A one-dimensional cluster A₂BC with contact forces

The real line holds two bosons A of mass 3, one particle B of mass 3 and one particle C of mass 2. H = Σpᵢ²/2mᵢ + Σgᵢⱼδ(xᵢ − xⱼ) over six pairs (ħ = 1), where g(AA) = −4, g(AB) = −2, g(AC) = −3 and g(BC) = −2. Is A₂BC stable, and where is the bottom E of its spectrum?

Decimal bounds, including those on the margin of stability, are rounded outwards (lower ones down, upper ones up). Percentages come from the printed bounds.

A pair of reduced mass μ has the cusp exp(−κ|x|), with κ = −μg: κ(AA) = 4 × 3/2 = 6, κ(AB) = 2 × 3/2 = 3, κ(AC) = 3 × 6/5 = 18/5 and κ(BC) = 2 × 6/5 = 12/5. So A₂ is bound at −½ × 6 × 4 = −12, AB is bound at −½ × 3 × 2 = −3, AC is bound at −½ × 18/5 × 3 = −27/5 and BC is bound at −½ × 12/5 × 2 = −12/5.

Hall–Post: the internal kinetic energy is the sum of the pairs' relative ones with weights (mᵢ + mⱼ)/11, and each weight divides that pair's energy. That gives E ≥ −12/(6/11) − 2 × 3/(6/11) − 2 × (27/5)/(5/11) − (12/5)/(5/11) = −1551/25 = −62.0400.

Barta: E is at least the least Hψ/ψ of any positive ψ. The product ψ of the six cusps cancels every δ, and decays in each gap at the rate a = Σκ of the pairs spanning it. With vᵢ = −∂ᵢ ln ψ/mᵢ, the six orderings up to reflection have
ordering | a | v | Hψ/ψ = −Σ½mv² | probability
AABC | 63/5, 66/5, 48/5 | −21/5, −1/5, 6/5, 24/5 | −1323/50 − 3/50 − 54/25 − 576/25 = −1293/25 | 0.1661
AACB | 63/5, 66/5, 42/5 | −21/5, −1/5, 12/5, 14/5 | −1323/50 − 3/50 − 144/25 − 294/25 = −1101/25 | 0.1899
ABAC | 63/5, 15, 48/5 | −21/5, −4/5, 9/5, 24/5 | −1323/50 − 24/25 − 243/50 − 576/25 = −1383/25 | 0.1462
ABCA | 63/5, 15, 63/5 | −21/5, −4/5, 6/5, 21/5 | −1323/50 − 24/25 − 36/25 − 1323/50 = −1383/25 | 0.1114
ACAB | 63/5, 15, 42/5 | −21/5, −6/5, 11/5, 14/5 | −1323/50 − 36/25 − 363/50 − 294/25 = −1173/25 | 0.1671
BAAC | 42/5, 15, 48/5 | −14/5, −11/5, 9/5, 24/5 | −294/25 − 363/50 − 243/50 − 576/25 = −1173/25 | 0.2193
The least value, in ABAC and ABCA, proves E ≥ −1383/25 = −55.3200. The probabilities go as 1/Πa, and averaging with their unrounded values gives E ≤ −194871/3950 ≤ −49.3344.

The v need not be a gradient. Squaring ∂ᵢ + mᵢvᵢ proves E ≥ −max Σ½mv² whenever the separation speeds of two neighbours, before and after their exchange, add up to at least −2g: 8 for AA, 4 for AB, 6 for AC and 4 for BC. The optimum rounds to this, with v reversed and negated in mirror images.
ordering | v | Σ½mv²
AABC | −4.18, −0.18, 1.34, 4.54 | 49.5622
AACB | −4.37, −0.37, 2.37, 3.17 | 49.54095
ABAC | −3.89, −0.85, 1.63, 4.66 | 49.48285
ABCA | −3.86, −0.91, 1.09, 4.06 | 49.50505
ACAB | −4.29, −1.23, 2.03, 3.08 | 49.53
BAAC | −3.05, −2.09, 1.91, 4.85 | 49.50055
In BAAC, for instance, BA has 0.96 + 3.04 = 4 with ABAC, AA has 2 × 4 = 8 and AC has 2.94 + 3.06 = 6 with BACA. Hence E ≥ −49.5622.

For an upper bound, let the rate in a gap depend freely on the two groups that it separates: a = 12.5 for A–ABC, 9 for B–A₂C, 9.5 for C–A₂B, 13.5 for A₂–BC and 15 for AB–AC.
ordering | probability | v | Σ½mv² | contacts Σga
AABC | 0.1712 | −25/6, −1/3, 4/3, 4.75 | 51.44 | −50 − 27 − 19 = −96
AACB | 0.1808 | −25/6, −1/3, 2.25, 3 | 44.77 | −50 − 40.5 − 18 = −108.5
ABAC | 0.1541 | −25/6, −5/6, 11/6, 4.75 | 54.69 | −25 − 30 − 28.5 = −83.5
ABCA | 0.1171 | −25/6, −5/6, 1.25, 25/6 | 54.69 | −25 − 30 − 37.5 = −92.5
ACAB | 0.1627 | −25/6, −1.25, 2, 3 | 47.10 | −37.5 − 45 − 18 = −100.5
BAAC | 0.2141 | −3, −2, 11/6, 4.75 | 47.10 | −18 − 60 − 28.5 = −106.5
The unrounded entries give E ≤ −49.4212, and sums of 3, 8 and 24 such functions, with identical particles told apart and then symmetrized, give −49.4350, −49.4564 and −49.4620 (1.1 s).

Against E ≤ −49.4620, relative gaps are 25% for Hall–Post, 12% for Barta and 0.12% for the unrounded v, whose bound is −49.5206 (20 ms). Uncertified, the optimum's multipliers (and the trial state) give probability 0.208 (0.213) to BAAC, 0.169 (0.175) to AACB and 0.177 (0.173) to AABC, the trial state's three likeliest orderings, while ⟨δ⟩ is 7.65 (7.63) for AA, 5.68 (5.70) for AB, 5.95 (5.93) for AC and 5.01 (5.00) for BC.

The same bound on the fragments gives thresholds of at least −29.6769 for B + A₂C, at least −22.5979 for C + A₂B, −72/5 for A₂ + BC, at least −14.2096 for A + ABC and −42/5 for AB + AC. So A₂BC is stable, by at least 19.7851, or about 40% of |E|.